Choosing operators to bound the splitting between two spin states: 3 electrons in 6 orbitals of BeN at 2.50 Å

BeN, with its nuclei 2.50 Å apart along z. We keep 3 electrons in 6 localized ROHF/cc-pVDZ orbitals of the doublet, and freeze the other 8. Filled in the mean field: 1 = s(Be). Half filled: 2 = py(N). Empty: 3 = py(Be), 4 = px(Be), 5 = pz(Be), 6 = pz(N).

Let a_p and b_p remove an up and a down electron from orbital p, and E_pq = a_p†a_q + b_p†b_q. Then H = Σ h_pq E_pq + ½ Σ (pq|rs) (E_pq E_rs − δ_qr E_ps) is defined by these rounded integrals, with h_pq = h_qp and (pq|rs) = (qp|rs) = (rs|pq). Any others are set to zero. That can drop small repulsion integrals, apart from their mean field, which we add to h. With that and the rounding, this H is only a model of the active space. Energies are in millihartree.
h11 = −908, h22 = −978, h33 = −711, h44 = −713, h55 = −720, h66 = −946, h15 = −64, h16 = 79, h23 = −5, h56 = 58
(11|11) = 340, (11|22) = 234, (11|33) = 336, (11|44) = 336, (11|55) = 344, (11|66) = 256, (22|22) = 693, (22|33) = 197, (22|44) = 197, (22|55) = 219, (22|66) = 618, (33|33) = 365, (33|44) = 326, (33|55) = 332, (33|66) = 213, (44|44) = 364, (44|55) = 331, (44|66) = 216, (55|55) = 375, (55|66) = 238, (66|66) = 683
(12|12) = 4, (13|13) = 68, (14|14) = 67, (15|15) = 71, (16|16) = 43, (23|23) = 5, (25|25) = 3, (26|26) = 34, (34|34) = 19, (35|35) = 20, (36|36) = 7, (45|45) = 20, (46|46) = 8, (56|56) = 7
(11|15) = 15, (11|16) = 25, (11|23) = 6, (11|56) = 4, (22|15) = 49, (22|16) = −109, (22|23) = −42, (22|56) = 22, (33|15) = 5, (33|16) = 40, (33|23) = 9, (33|56) = 2, (44|15) = 5, (44|16) = 39, (44|23) = 7, (44|56) = 2, (55|16) = 30, (55|23) = 6, (66|15) = 50, (66|16) = −120, (66|23) = −35, (66|56) = 25
(12|13) = 6, (12|26) = −9, (12|35) = 2, (12|36) = 2, (13|25) = 3, (13|36) = 22, (14|46) = 21, (15|16) = −13, (15|56) = 15, (16|23) = 11, (16|56) = −5, (25|35) = 2, (26|35) = −2, (26|36) = −3

Let E₁ be the lowest energy of this finite-basis H for 3 electrons with total spin 1/2 (sector 1), and E₂ that for 3 electrons with total spin 3/2 (sector 2), in the same orbitals. To bound E₂ − E₁ we need both energies from both sides. ⟨H⟩ is linear in the moments γ_pq = ⟨E_pq⟩ and Γ(pq|rs) = ⟨E_pq E_rs⟩ − δ_qr γ_ps, the spin-free one- and two-electron reduced density matrices (RDMs). As H is real, we can take the state to be real, with γ_pq = γ_qp and Γ(pq|rs) = Γ(rs|pq) = Γ(qp|sr). Minimizing ⟨H⟩ over all values of the moments that meet a chosen set of necessary conditions is a semidefinite program, and gives a lower bound (the variational 2-RDM method, or bootstrap).

Our operators are the excitations E_pq, the triplet excitations M_pq = √6 b_p†a_q, the singlet pairs S_pq = b_q a_p + b_p a_q, the triplet pairs T_pq = √6 a_q a_p, the hole pairs S† and T†, and c_p = √2 a_p and c†. The square roots only clear fractions. Averaging a state over all directions of its spin leaves γ and Γ unchanged, so we always do so, for trial states too. Then γ and Γ determine the averages of our operators' products. Normal ordering gives
⟨E_pq†E_rs⟩ = δ_pr γ_qs + Γ(qp|rs)
⟨M_pq†M_rs⟩ = 3δ_pr γ_qs − Γ(qp|rs) − 2Γ(qs|rp)
⟨S_pq†S_rs⟩ = Γ(pr|qs) + Γ(ps|qr)
⟨T_pq†T_rs⟩ = Γ(pr|qs) − Γ(ps|qr)

The N-representability conditions that we impose are:
- Sum rules, two for the number of electrons and one for the total spin: in sector 1, Σ γ_pp = 3, Σ_r Γ(pq|rr) = 2γ_pq and Σ Γ(pq|qp) = 0, and in sector 2, Σ γ_pp = 3, Σ_r Γ(pq|rr) = 2γ_pq and Σ Γ(pq|qp) = −6.
- Box bounds: 0 ≤ γ_pp ≤ 2, 0 ≤ Γ(pp|qq) ≤ 4, and any other γ is within ±1 and Γ within ±2.
- ⟨A†A⟩ ≥ 0 for each single operator A above.
- The square O†O has ⟨O†O⟩ ≥ 0 for every real combination O of the operators in a chosen basis, so that their moment matrix ⟨A†B⟩ is positive semidefinite. It has a block for each type of operator, and the constant 1 counts as type E. Complete blocks give the P (S, T), Q (S†, T†) and G (E, M) conditions.

This H is small enough to diagonalize, so we do that first. To make a trial state for each sector, we take the main kets of its exact lowest state, and optimize and round their amplitudes. Each trial state, which we don't normalize, gives an upper bound. In its kets, pq creates the singlet pair a_p†b_q† + a_q†b_p†, pp creates a_p†b_p†, and a lone p creates a_p†.
ψ₁ = 50|11 2⟩ − 9|55 2⟩ − 8|33 2⟩ − 8|44 2⟩ + 4|56 2⟩ − 3|66 2⟩ − 2|16 3⟩ + |12 6⟩
Its energy is U₁ ≈ −2029.426, and its correlation energy, counted from its first ket, is 39. The orbitals hold 1.82, 1.00, 0.05, 0.05, 0.07 and 0.02 electrons, each rounded separately.

ψ₂ = 50|1 2 5⟩ − 37|1 2 6⟩ − 22|1 3 6⟩ + 4|1 3 5⟩ − 4|2 5 6⟩ − 3|3 5 6⟩
Its energy is U₂ ≈ −1960.442. The orbitals hold 0.99, 0.88, 0.12, 0.00, 0.58 and 0.43 electrons. We also solve each sector with complete blocks beforehand, and use those bounds and the exact energies to decide when to stop.

Each sector's gap is its U minus its lower bound, a gain is a rise of that bound, and the window on E₂ − E₁ is the sum of the two gaps. We use one basis for both sectors. We start with the operators that come nearest to annihilating ψ₁:
Block E: all but the constant, E11, E21, E22, E31, E32, E41, E42, E51, E52, E55, E61 and E62
Block M: all but M12, M21, M22, M31, M32, M41, M42, M51, M52, M61 and M62
Block S: all but S11, S12, S25, S33, S44 and S55
Block S†: S11†, S12†, S13†, S14†, S15†, S16†, S22†
Block T: all but T12, T23, T24 and T25
Block T†: T12†, T13†, T14†, T15†, T16†
Block c: all but c1 and c2
Block c†: c1†
The bounds are then −3123 and −3034.

At each step we look for single operators or groups of up to three that would rule out either sector's minimizer, and shortlist them by cheap estimates that use the trial states. We try each candidate by solving both sectors again, and keep the one that narrows the window most per operator. Those that we show or work through are picked afterwards: the winner, the best for each sector alone, and a sample that favours the better ones. We give each with the lowest eigenvalue that its block would have at each sector's minimizer. It can gain only where that is negative. Choices are made before rounding, and ties or very near ties are broken arbitrarily. Gains, losses and computed bounds follow from the rounded gaps, so a very small gain or loss shows as zero. Moments, matrix entries, weights and other diagnostics are each rounded from unrounded values, so they can disagree in the last digits, or show as zero when small. Numbers are computed in floating point unless they are called proved. Proved bounds are rounded outwards, and their differences come from the printed numbers. By the minimizer we mean the optimal moments, taken near their analytic centre if they aren't unique.

Step 1. The gaps are 1094 and 1074. We try 22 candidates, and show 9.
The minimizer in sector 2 has Γ(16|23) = −2 (−0.03 in ψ₂; coefficient 22 in ⟨H⟩, counting every term with this moment), γ11 = 0.52, γ33 = 0.24, Γ(16|61) = −0.52 and Γ(23|32) = −0.24. For O = E23 + E61,
⟨O†O⟩ = [γ33 + Γ(23|32)] + [γ11 + Γ(16|61)] + 2Γ(16|23) = 0.00 + 0.00 − 4.00 = −4.00, against 0.62 in ψ₂.
add | eigenvalue in sector 1 | in sector 2 | gain in sector 1 | in sector 2
E21 | −2.8 | −3.2 | 44 | 54
E22, E51, E61 | −5.1 | −5.3 | 423 | 473
E31 | −3.1 | −3.3 | 162 | 166
E51 | −2.3 | −2.7 | 186 | 181
E61 | −3.1 | −3.5 | 173 | 196
M51 | −8.1 | −8.3 | 195 | 173
S26† | −2.4 | −2.2 | 43 | 40
S56† | −2.9 | −3.2 | 42 | 49
S66† | −3.5 | −3.5 | 71 | 70
We keep E61, which moves an electron from s(Be) to pz(N).

The dual solution is a certificate: it writes ⟨H⟩ as the bound plus nonnegative terms, such as weighted squares. A term's slack is its value in ψ, so the slacks add up to the gap and show where the bound, or ψ, falls short. In a tight certificate, an operator's square can therefore have a large weight only if the operator nearly annihilates ψ. A certificate's split into squares isn't unique, so squares that we quote in different places can come from different splits.

Step 2. The gaps are 921 and 878. We try 20 candidates, and show 9.
Sector 2. Slack in each block or other part of the certificate, leaving out any that rounds to zero: box bounds 502, E 108, M 168, S† 5, T 95.
Sector 2. Terms with most slack, taking at most one from each block: 71(2 + Γ(15|15)) has 142; the square of M11 − 0.94 M16 − 0.23 M66 + 0.17 M15 + … with weight 34 has 139.
Sector 2. The off-diagonal moments that lower the minimizer's energy most, relative to ψ₂, are Γ(16|22) = 0.75 (−0.05 in ψ₂; coefficient −218 in ⟨H⟩), Γ(15|15) = −2 (0.00 in ψ₂; coefficient 71 in ⟨H⟩) and Γ(13|13) = −2 (0.00 in ψ₂; coefficient 68 in ⟨H⟩).
The minimizer in sector 1 has Γ(12|13) = −2 (0.00 in ψ₁; coefficient 12 in ⟨H⟩), Γ(13|13) = −2 (−0.29 in ψ₁; coefficient 68 in ⟨H⟩), γ11 = 0.50 (1.82 in ψ₁), γ22 = 0.31, γ23 = −1, γ33 = 0.26, Γ(12|21) = 0.31, Γ(12|31) = 0.79 and Γ(13|31) = −0.03. For O = E31 + 0.8 E13 + 0.7 E12,
⟨O†O⟩ = [γ11 + Γ(13|31)] + 0.64[γ33 + Γ(13|31)] + 0.49[γ22 + Γ(12|21)] + 1.6Γ(13|13) + 1.4Γ(12|13) + 1.12[γ23 + Γ(12|31)] = 0.47 + 0.15 + 0.30 − 3.20 − 2.80 − 0.24 = −5.32, against 1.4 in ψ₁.
add | eigenvalue 1 | eigenvalue 2 | gain 1 | gain 2
E31 | −3.1 | −3.2 | 167 | 159
E41 | −1.8 | −1.7 | 132 | 123
E62 | −1.8 | −1.8 | 30 | 29
M41 | −5.5 | −5.1 | 132 | 123
M51 | −6.1 | −6.0 | 141 | 121
S11, S33 | −7.0 | −6.7 | 222 | 242
S11, S44, S55 | −8.5 | −8.0 | 436 | 445
S11, S55 | −7.4 | −6.8 | 288 | 299
S44† | −2.0 | −2.1 | 86 | 87
We keep E31, which moves an electron from s(Be) to py(Be). The new certificate in sector 1 has E31 in the square of E13 + 0.87 E31 + 0.34 E63 + 0.27 E36 + …, with weight 39, and its cross terms with E31 supply all of the coefficient 68 of Γ(13|13) in ⟨H⟩.

Step 3. The gaps are 754 and 719. We try 20 candidates, and show 7.
The minimizer in sector 1 has Γ(14|14) = −2 (−0.29 in ψ₁; coefficient 67 in ⟨H⟩), Γ(15|15) = −2 (−0.33 in ψ₁; coefficient 71 in ⟨H⟩), Γ(11|11) = 0 (1.81 in ψ₁), Γ(44|44) = 0, Γ(45|45) = −0.31 and Γ(55|55) = 0. For O = S11 + 0.7 S44 + 0.7 S55,
⟨O†O⟩ = 2Γ(11|11) + 0.98Γ(44|44) + 0.98Γ(55|55) + 2.8Γ(14|14) + 2.8Γ(15|15) + 1.96Γ(45|45) = 0.00 + 0.00 + 0.00 − 5.60 − 5.60 − 0.61 = −11.81, against 2.1 in ψ₁.
add | eigenvalue 1 | eigenvalue 2 | gain 1 | gain 2
E11, E32 | −3.8 | −3.8 | 31 | 59
E55 | −1.1 | −0.37 | 117 | 67
M32 | −6.2 | −5.4 | 11 | 10
M41 | −5.3 | −5.2 | 129 | 124
S11, S44 | −4.7 | −4.3 | 175 | 206
S11, S44, S55 | −7.6 | −7.1 | 403 | 418
S26† | −2.2 | −2.2 | 41 | 40
We keep S11, S44 and S55.

Step 4. The gaps are 351 and 301. We try 21 candidates, and show 8.
The minimizer in sector 1 has Γ(12|26) = 2 (0.04 in ψ₁; coefficient −18 in ⟨H⟩), Γ(16|22) = 1.95 (−0.02 in ψ₁; coefficient −218 in ⟨H⟩), γ22 = 0.33, γ66 = 0.83, Γ(11|66) = 0.25, Γ(16|61) = 0.16 and Γ(22|22) = 0.02. For O = M22 + 0.9 M16,
⟨O†O⟩ = [3γ22 − 3Γ(22|22)] + 0.81[3γ66 − 2Γ(11|66) − Γ(16|61)] − 1.8[2Γ(12|26) + Γ(16|22)] = 0.93 + 1.48 − 10.71 = −8.30, against 2.9 in ψ₁.
add | eigenvalue 1 | eigenvalue 2 | gain 1 | gain 2
E22 | −2.4 | −1.4 | 135 | 124
E55 | −1.0 | −0.36 | 61 | 66
M21 | −3.0 | −1.6 | 41 | 27
M22 | −5.8 | −4.4 | 45 | 38
S12 | −4.0 | −3.1 | 74 | 55
S33 | −4.3 | −4.1 | 46 | 40
T12 | −3.0 | −2.3 | 2 | 17
T26†, T36† | −0.65 | −0.91 | 0 | 0
We keep E22, which counts the electrons in py(N).

Step 5. The gaps are 216.1 and 177.4. We try 14 candidates, and show 6.
Sector 1. Slack by part: box bounds 46, single operators 3, E 81, M 5, S 66, S† 12, T 3.
The minimizer in sector 1 has Γ(12|26) = 2 (0.04 in ψ₁; coefficient −18 in ⟨H⟩), γ22 = 0.75, γ66 = 0.57, Γ(11|66) = 0.41, Γ(16|22) = 0.42, Γ(16|61) = 0.35 and Γ(22|22) = 0.04. For O = M16 + 0.8 M22,
⟨O†O⟩ = [3γ66 − 2Γ(11|66) − Γ(16|61)] + 0.64[3γ22 − 3Γ(22|22)] − 1.6[2Γ(12|26) + Γ(16|22)] = 0.54 + 1.36 − 7.07 = −5.17, against 1.9 in ψ₁.
add | eigenvalue 1 | eigenvalue 2 | gain 1 | gain 2
1 | −0.39 | −0.22 | 138.5 | 108.6
E21 | −1.7 | −1.7 | 23.5 | 34.7
E62 | −1.7 | −1.7 | 30.5 | 33.7
M22 | −3.6 | −2.4 | 36.4 | 22.2
S12 | −2.6 | −2.1 | 47.3 | 37.3
S33 | −4.1 | −4.2 | 40.8 | 43.1
We keep the constant.

Step 6. The gaps are 77.6 and 68.8. We try 17 candidates, and show 9.
Sector 1. Slack by part: box bounds 46, single operators 3, E 24, M 2, S 3.
Sector 1. Terms with most slack: 18(2 − Γ(12|26)) has 35; the square of E22 + 0.93 E66 − 0.5 E16 − 1.04 + … with weight 174 has 10.
Sector 1. Off the diagonal, the energy is lowered most by Γ(12|26) = 2 (0.04 in ψ₁; coefficient −18 in ⟨H⟩), Γ(13|13) = −0.59 (−0.29 in ψ₁; coefficient 68 in ⟨H⟩), γ56 = −0.13 (−0.03 in ψ₁; coefficient 116 in ⟨H⟩) and Γ(23|23) = −2 (0.00 in ψ₁; coefficient 5 in ⟨H⟩).
The minimizer in sector 2 has Γ(12|26) = 2 (0.05 in ψ₂; coefficient −18 in ⟨H⟩), Γ(11|22) = 0.81, Γ(12|21) = −0.81, Γ(16|22) = 0.04, Γ(22|66) = 0.35 and Γ(26|62) = −0.35. For O = S12 − S26,
⟨O†O⟩ = [Γ(11|22) + Γ(12|21)] + [Γ(22|66) + Γ(26|62)] − 2[Γ(12|26) + Γ(16|22)] = 0.00 + 0.00 − 4.08 = −4.08, against 0 in ψ₂.
add | eigenvalue 1 | eigenvalue 2 | gain 1 | gain 2
E21 | −1.4 | −1.9 | 20.8 | 37.6
E42 | −0.0037 | −0.0081 | 0.1 | 0.2
E62 | −1.6 | −1.8 | 30.1 | 35.7
M21 | −0.92 | −1.0 | 3.0 | 9.4
M31 | −0.72 | 0.0004 | 4.9 | 0.0
S12 | −1.7 | −2.0 | 33.4 | 36.7
S25 | −0.093 | −0.10 | 1.2 | 1.5
S26† | −1.5 | −1.6 | 25.6 | 30.1
S33† | −2.2 | −2.4 | 8.4 | 7.5
We keep S12, which takes a singlet pair from s(Be) and py(N).

Step 7. The gaps are 44.2 and 32.1. We try 20 candidates, and show 9.
Sector 1. Terms with most slack: 5.0(2 + Γ(23|23)) has 10; the square of E22 + 0.99 E66 − 0.52 E16 − 1.07 + … with weight 164 has 9.
The minimizer in sector 1 has Γ(23|23) = −2 (0.00 in ψ₁; coefficient 5 in ⟨H⟩), Γ(22|22) = 0.00 and Γ(33|33) = 0. For O = S22 + S33,
⟨O†O⟩ = 2Γ(22|22) + 2Γ(33|33) + 4Γ(23|23) = 0.00 + 0.00 − 8.00 = −8.00, against 0.09 in ψ₁.
add | eigenvalue 1 | eigenvalue 2 | gain 1 | gain 2
E11 | −0.031 | −0.0010 | 0.3 | 0.0
E21 | −0.062 | −0.14 | 0.7 | 3.1
E42 | −0.017 | −0.0063 | 0.3 | 0.2
M32 | −5.1 | −4.6 | 9.7 | 8.4
M42 | −0.050 | −0.018 | 0.3 | 0.2
S25 | −0.070 | −0.13 | 0.9 | 1.6
S33 | −4.1 | −4.1 | 24.0 | 27.6
S33† | −2.2 | −2.4 | 8.6 | 7.5
T23 | −0.15 | −0.0021 | 1.0 | 0.0
We keep S33, which takes a singlet pair from py(Be). The new certificate in sector 2 has S33 in the square of S33 + 0.08 S11 + 0.05 S16 + …, with weight 220, and its cross terms with S33 supply 67 of the coefficient 68 of Γ(13|13) in ⟨H⟩.

Step 8. The gaps are 20.18 and 4.47. We try 19 candidates, and show 7.
Sector 1. Slack by part: box bounds 0.2, single operators 2.2, E 11.3, M 1.8, S 4.6, T 0.1.
Sector 1. Terms with most slack: the square of E66 + 0.99 E22 − 0.55 E16 − 1.08 + … with weight 161 has 8; the square of S55 + 0.6 S33 + 0.47 S11 + 0.43 S15 + … with weight 34 has 2.3.
Sector 2. Terms with most slack: the square of E22 + 0.83 E66 − 0.6 E16 − 1.18 + … with weight 206 has 2.7.
The minimizer in sector 1 has Γ(15|23) = 0.41 (0.00 in ψ₁; coefficient 0 in ⟨H⟩), γ22 = 0.79, γ55 = 0.14, Γ(15|51) = −0.10 and Γ(23|32) = 0.03. For O = E15 − 0.4 E32,
⟨O†O⟩ = [γ55 + Γ(15|51)] + 0.16[γ22 + Γ(23|32)] − 0.8Γ(15|23) = 0.040 + 0.131 − 0.328 = −0.157, against 0.23 in ψ₁.
add | eigenvalue 1 | eigenvalue 2 | gain 1 | gain 2
E11 | −0.016 | −0.010 | 0.14 | 0.74
E21 | −0.015 | −0.12 | 0.05 | 1.03
E32 | −0.23 | −0.053 | 1.78 | 0.84
E51 | −0.18 | −0.11 | 4.46 | 2.26
E62 | −0.18 | −0.022 | 1.42 | 0.46
S55†, S56†, S66† | −0.16 | 0.068 | 0.52 | 0.00
T25 | −0.075 | −0.00038 | 0.49 | 0.00
We keep E51, which moves an electron from s(Be) to pz(Be). To see why E15 and E51 go together, note that E15|55 2⟩ = E51|11 2⟩. These kets have amplitudes −9 and 50 in ψ₁, so they cancel in E15 + 0.18 E51. Its square averages to 0.012 in ψ₁, against 0.070 for E15 alone. The new certificate in sector 1 has E51 in the square of E66 + 0.9 E22 + 0.66 E15 + 0.16 E51 − 1 + …, with weight 78, and its cross terms with E51 supply 16 of the coefficient 71 of Γ(15|15) in ⟨H⟩.

Step 9. The gaps are 15.72 and 2.209. We try 20 candidates, and show 7.
The minimizer in sector 1 has γ22 = 0.80 (1.00 in ψ₁), Γ(12|26) = 0.25 (0.04 in ψ₁; coefficient −18 in ⟨H⟩), Γ(13|26) = 0.29 (0.04 in ψ₁; coefficient 0 in ⟨H⟩), γ23 = 0.09, γ33 = 0.07, Γ(12|21) = −0.79, Γ(12|31) = −0.08, Γ(13|31) = 0.00 and Γ(26|62) = 0.00. For O = E12 + 0.8 E13 − 0.5 E62,
⟨O†O⟩ = [γ22 + Γ(12|21)] + 0.64[γ33 + Γ(13|31)] + 0.25[γ22 + Γ(26|62)] + 1.6[γ23 + Γ(12|31)] − Γ(12|26) − 0.8Γ(13|26) = 0.01 + 0.04 + 0.20 + 0.02 − 0.25 − 0.23 = −0.21, against 0.31 in ψ₁.
add | eigenvalue 1 | eigenvalue 2 | gain 1 | gain 2
E32 | −0.063 | −0.0063 | 0.78 | 0.194
E62 | −0.15 | −0.021 | 1.84 | 0.566
M31, M62 | −0.10 | 0 | 0.37 | 0.000
M41 | −0.010 | 0 | 0.07 | 0.000
M61 | −0.015 | 0 | 0.06 | 0.000
S25 | −0.051 | −0.063 | 0.35 | 1.396
T25 | −0.062 | −0.0045 | 0.40 | 0.090
We keep E62, which moves an electron from py(N) to pz(N). The new certificate in sector 1 has E62 in the square of E13 + 0.94 E12 + 0.47 E63 − 0.36 E62 + …, with weight 10, and its cross terms with E62 supply −7.1 of the coefficient −18 of Γ(12|26) in ⟨H⟩.

Step 10. The gaps are 13.88 and 1.643. We try 20 candidates, and show 10.
Sector 2. Slack by part: E 1.62, T 0.02.
Sector 2. Terms with most slack: the square of E66 + 0.96 E22 − 0.67 E16 − 1.14 + … with weight 181 has 1.34.
The minimizer in sector 1 has Γ(11|55) = 0.07 (0.00 in ψ₁) and Γ(16|55) = −0.05 (0.00 in ψ₁; coefficient 60 in ⟨H⟩). For A = M15, B = M55, C = M65 and D = M51,
⟨A†A⟩ = 3γ55 − 2Γ(11|55) − Γ(15|51) = 0.207
⟨A†B⟩ = −3Γ(15|55) = −0.037, ⟨B†B⟩ = 3γ55 − 3Γ(55|55) = 0.121
⟨A†C⟩ = −Γ(15|56) − 2Γ(16|55) = 0.083, ⟨B†C⟩ = −3Γ(55|56) = 0.094, ⟨C†C⟩ = 3γ55 − 2Γ(55|66) − Γ(56|65) = 0.209
⟨A†D⟩ = −3Γ(15|15) = 0.906, ⟨B†D⟩ = 3γ15 − 3Γ(15|55) = −0.09, ⟨C†D⟩ = −3Γ(15|65) = 0.00, ⟨D†D⟩ = 3γ11 − 2Γ(11|55) − Γ(15|51) = 5.15
So O = A + 0.6B − 0.6C − 0.16D has ⟨O†O⟩ = −0.027, against 0.056 in ψ₁.
add | eigenvalue 1 | eigenvalue 2 | gain 1 | gain 2
E11 | −0.0019 | −0.00045 | 0.06 | 0.041
E21 | −0.010 | −0.028 | 0.13 | 0.020
E41 | −0.0064 | 0 | 0.06 | 0.000
E52 | −0.0032 | −0.012 | 0.02 | 0.026
E55 | −0.0020 | −0.0010 | 0.06 | 0.041
M21 | −0.0063 | 0 | 0.03 | 0.000
M51 | −0.026 | 0 | 0.49 | 0.000
S25 | −0.051 | −0.050 | 0.19 | 0.858
S33†, S55†, S66† | −0.047 | 0.049 | 0.06 | 0.000
T25 | −0.029 | −0.0026 | 0.11 | 0.038
We keep S25, which takes a singlet pair from py(N) and pz(Be).

Step 11. The gaps are 13.69 and 0.785. We try 20 candidates, and show 7.
Sector 1. Slack by part: single operators 1.2, E 7.7, M 1.0, S 3.7, T 0.1.
Sector 1. Terms with most slack: the square of E22 + 0.96 E66 − 0.51 E16 − 1.08 + … with weight 176 has 5.0; the square of S33 + 0.88 S15 + 0.87 S66 + 0.66 S55 + … with weight 19 has 1.7.
Sector 2. Terms with most slack: the square of E66 + 0.82 E22 − 0.67 E16 − 0.95 + … with weight 187 has 0.60.
The minimizer in sector 1 has Γ(26|53) = 0.05 (0.00 in ψ₁; coefficient −4 in ⟨H⟩) and Γ(23|56) = −0.04 (0.00 in ψ₁; coefficient 0 in ⟨H⟩). For A = T36, B = T25 and C = T12,
⟨A†A⟩ = Γ(33|66) − Γ(36|63) = 0.085
⟨A†B⟩ = Γ(23|56) − Γ(26|53) = −0.090, ⟨B†B⟩ = Γ(22|55) − Γ(25|52) = 0.06
⟨A†C⟩ = Γ(13|26) − Γ(16|23) = 0.33, ⟨B†C⟩ = Γ(12|25) − Γ(15|22) = 0.01, ⟨C†C⟩ = Γ(11|22) − Γ(12|21) = 2.25
So O = A + 0.9B − 0.2C has ⟨O†O⟩ = −0.074, against 0.15 in ψ₁.
add | eigenvalue 1 | eigenvalue 2 | gain 1 | gain 2
E32 | −0.015 | −0.0012 | 0.40 | 0.053
M21 | −0.0042 | 0 | 0.03 | 0.000
M21, M31, M62 | −0.093 | 0 | 1.15 | 0.000
M31, M62 | −0.084 | 0 | 1.00 | 0.000
M41 | −0.0089 | 0 | 0.04 | 0.000
M51 | −0.024 | 0 | 0.42 | 0.000
T12, T25 | −0.069 | −0.0013 | 1.27 | 0.021
We keep T12 and T25.

Step 12. The gaps are 12.42 and 0.764. We try 18 candidates, and show 8.
The minimizer in sector 1 has γ44 = 0.0378 (0.046 in ψ₁), Γ(14|41) = −0.0058 (0.000 in ψ₁; coefficient 67 in ⟨H⟩), Γ(14|46) = 0.0074 (0.000 in ψ₁; coefficient 42 in ⟨H⟩), γ11 = 1.76, Γ(14|14) = −0.244, Γ(14|64) = 0.007 and Γ(46|64) = −0.009. For O = E14 − 0.3 E64 + 0.14 E41,
⟨O†O⟩ = [γ44 + Γ(14|41)] + 0.09[γ44 + Γ(46|64)] + 0.0196[γ11 + Γ(14|41)] − 0.6Γ(14|46) + 0.28Γ(14|14) − 0.084Γ(14|64) = 0.0320 + 0.0026 + 0.0344 − 0.0044 − 0.0683 − 0.0006 = −0.0043, against 0.0047 in ψ₁.
add | eigenvalue 1 | eigenvalue 2 | gain 1 | gain 2
E11 | −0.0012 | −0.00043 | 0.08 | 0.012
E32 | −0.0035 | −0.00072 | 0.45 | 0.053
E41 | −0.0066 | 0 | 0.05 | 0.000
M21 | −0.0032 | 0 | 0.03 | 0.000
M21, M31, M62 | −0.080 | 0 | 1.07 | 0.000
M31 | −0.021 | 0 | 0.25 | 0.000
M32 | −0.0049 | 0 | 0.03 | 0.000
M51 | −0.023 | 0 | 0.29 | 0.000
We keep E32, which moves an electron from py(N) to py(Be).

Step 13. The gaps are 11.97 and 0.711. We try 17 candidates, and show 7.
The minimizer in sector 1 has γ44 = 0.038 (0.046 in ψ₁) and γ23 = 0.07 (0.00 in ψ₁; coefficient −10 in ⟨H⟩). For A = M34, B = M43, C = M24 and D = M42,
⟨A†A⟩ = 3γ44 − 2Γ(33|44) − Γ(34|43) = 0.1135
⟨A†B⟩ = −3Γ(34|34) = −0.1314, ⟨B†B⟩ = 3γ33 − 2Γ(33|44) − Γ(34|43) = 0.1710
⟨A†C⟩ = −2Γ(23|44) − Γ(24|43) = 0.0005, ⟨B†C⟩ = −3Γ(24|34) = −0.0369, ⟨C†C⟩ = 3γ44 − 2Γ(22|44) − Γ(24|42) = 0.098
⟨A†D⟩ = −3Γ(24|34) = −0.037, ⟨B†D⟩ = 3γ23 − 2Γ(23|44) − Γ(24|43) = 0.212, ⟨C†D⟩ = −3Γ(24|24) = 0.01, ⟨D†D⟩ = 3γ22 − 2Γ(22|44) − Γ(24|42) = 2.36
So O = A + 0.9B + 0.3C − 0.07D has ⟨O†O⟩ = −0.0057, against 0.029 in ψ₁.
add | eigenvalue 1 | eigenvalue 2 | gain 1 | gain 2
E21 | −0.010 | −0.0015 | 0.17 | 0.080
E52 | −0.0024 | −0.0012 | 0.03 | 0.021
E55 | −0.0013 | −0.0010 | 0.10 | 0.016
M31 | −0.023 | 0 | 0.22 | 0.000
M42 | −0.0030 | 0 | 0.03 | 0.000
M51, M61 | −0.085 | 0 | 0.72 | 0.000
S33†, S55†, S66† | −0.045 | 0.028 | 0.07 | 0.000
We keep M51 and M61. Note that M15|55 2⟩ = −M51|11 2⟩. These kets have amplitudes −9 and 50 in ψ₁, so they cancel in M15 − 0.18 M51. Its square averages to 0.035 in ψ₁, against 0.21 for M15 alone. The new certificate in sector 1 has M51 in the square of M15 + 0.33 M44 + 0.3 M66 − 0.17 M51 + …, with weight 20, and its cross terms with M51 supply 20 of the coefficient 71 of Γ(15|15) in ⟨H⟩.

Step 14. The gaps are 11.25 and 0.711. We try 16 candidates, and show 9.
The minimizer in sector 1 has Γ(12|13) = −0.091 (0.00 in ψ₁; coefficient 12 in ⟨H⟩), Γ(13|31) = −0.0068 (−0.001 in ψ₁; coefficient 68 in ⟨H⟩), γ11 = 1.76, γ33 = 0.0615, Γ(12|21) = −0.76, Γ(12|31) = −0.06 and Γ(13|13) = −0.292. For O = E13 + 0.17 E31 + 0.1 E21,
⟨O†O⟩ = [γ33 + Γ(13|31)] + 0.0289[γ11 + Γ(13|31)] + 0.01[γ11 + Γ(12|21)] + 0.34Γ(13|13) + 0.2Γ(12|13) + 0.034Γ(12|31) = 0.0547 + 0.0507 + 0.0100 − 0.0993 − 0.0182 − 0.0020 = −0.0041, against 0.011 in ψ₁.
add | eigenvalue 1 | eigenvalue 2 | gain 1 | gain 2
E11 | −0.00057 | −0.00055 | 0.09 | 0.016
E21 | −0.011 | −0.0015 | 0.20 | 0.080
E52 | −0.0023 | −0.0012 | 0.04 | 0.021
E55 | −0.00071 | −0.0010 | 0.09 | 0.016
M21, M31, M62 | −0.071 | 0 | 0.66 | 0.000
M31, M62 | −0.051 | 0 | 0.44 | 0.000
M41 | −0.012 | 0 | 0.11 | 0.000
M42 | −0.0025 | 0 | 0.02 | 0.000
T24 | −0.0015 | 0 | 0.00 | 0.000
We keep E21, which moves an electron from s(Be) to py(N).

With 18 operators added, the gaps are 11.05 and 0.631. We stop here, because little is left to gain in this way. Complete blocks would leave 9.52 and 0.538.

The sum-of-squares certificate for the conditions that we chose, rounded to rational numbers and verified in exact arithmetic, proves E₁ ≥ −2040.48. These are some of its main squares:
weight | operator | slack
206 | E22 + 0.96 E66 − 0.5 E16 − 1.08 + … | 3.6
84 | S44 + 0.2 S11 + 0.13 S16 + 0.11 S55 + … | 0.02
60 | S33 + 0.21 S11 + 0.16 S16 + 0.1 S55 + … | 0.2
21 | M15 + 0.34 M66 − 0.16 M51 − 0.14 M23 + … | 0.1
Note that E22|11 2⟩ = |11 2⟩. So this ket of ψ₁ is annihilated by E22 − 1. Its square averages to 0.003 in ψ₁, against 1.0 for E22 alone.
Note that S44|44 2⟩ = S11|11 2⟩. These kets have amplitudes −8 and 50 in ψ₁, so they cancel in S44 + 0.16 S11. Its square averages to 0 in ψ₁, against 0.093 for S44 alone.
Note that S33|33 2⟩ = S11|11 2⟩. These kets have amplitudes −8 and 50 in ψ₁, so they cancel in S33 + 0.16 S11. Its square averages to 0 in ψ₁, against 0.093 for S33 alone.

The sum-of-squares certificate for the conditions that we chose, rounded to rational numbers and verified in exact arithmetic, proves E₂ ≥ −1961.074. These are some of its main squares:
weight | operator | slack
196 | E66 + 0.81 E22 − 0.65 E16 − 0.93 + … | 0.46
85 | E25 + 0.42 E12 + 0.41 E26 − 0.14 E53 + … | 0.02
55 | E12 + 0.48 E63 − 0.32 E53 + … | 0.0003
46 | E23 − 0.42 E15 + 0.41 E65 − 0.26 E22 + … | 0.11
Since E63 takes an electron from the nearly empty py(Be), it nearly annihilates ψ₂, and its square averages to only 0.0036 there.

With the trial states, we have proved −2040.48 ≤ E₁ ≤ −2029.42 and −1961.08 ≤ E₂ ≤ −1960.44, and so 68.34 ≤ E₂ − E₁ ≤ 80.04. In particular, sector 1 is the lower. This holds for this rounded H, and is not a bound for the real molecule. Our earlier diagonalization gave E₂ − E₁ ≈ 70.03.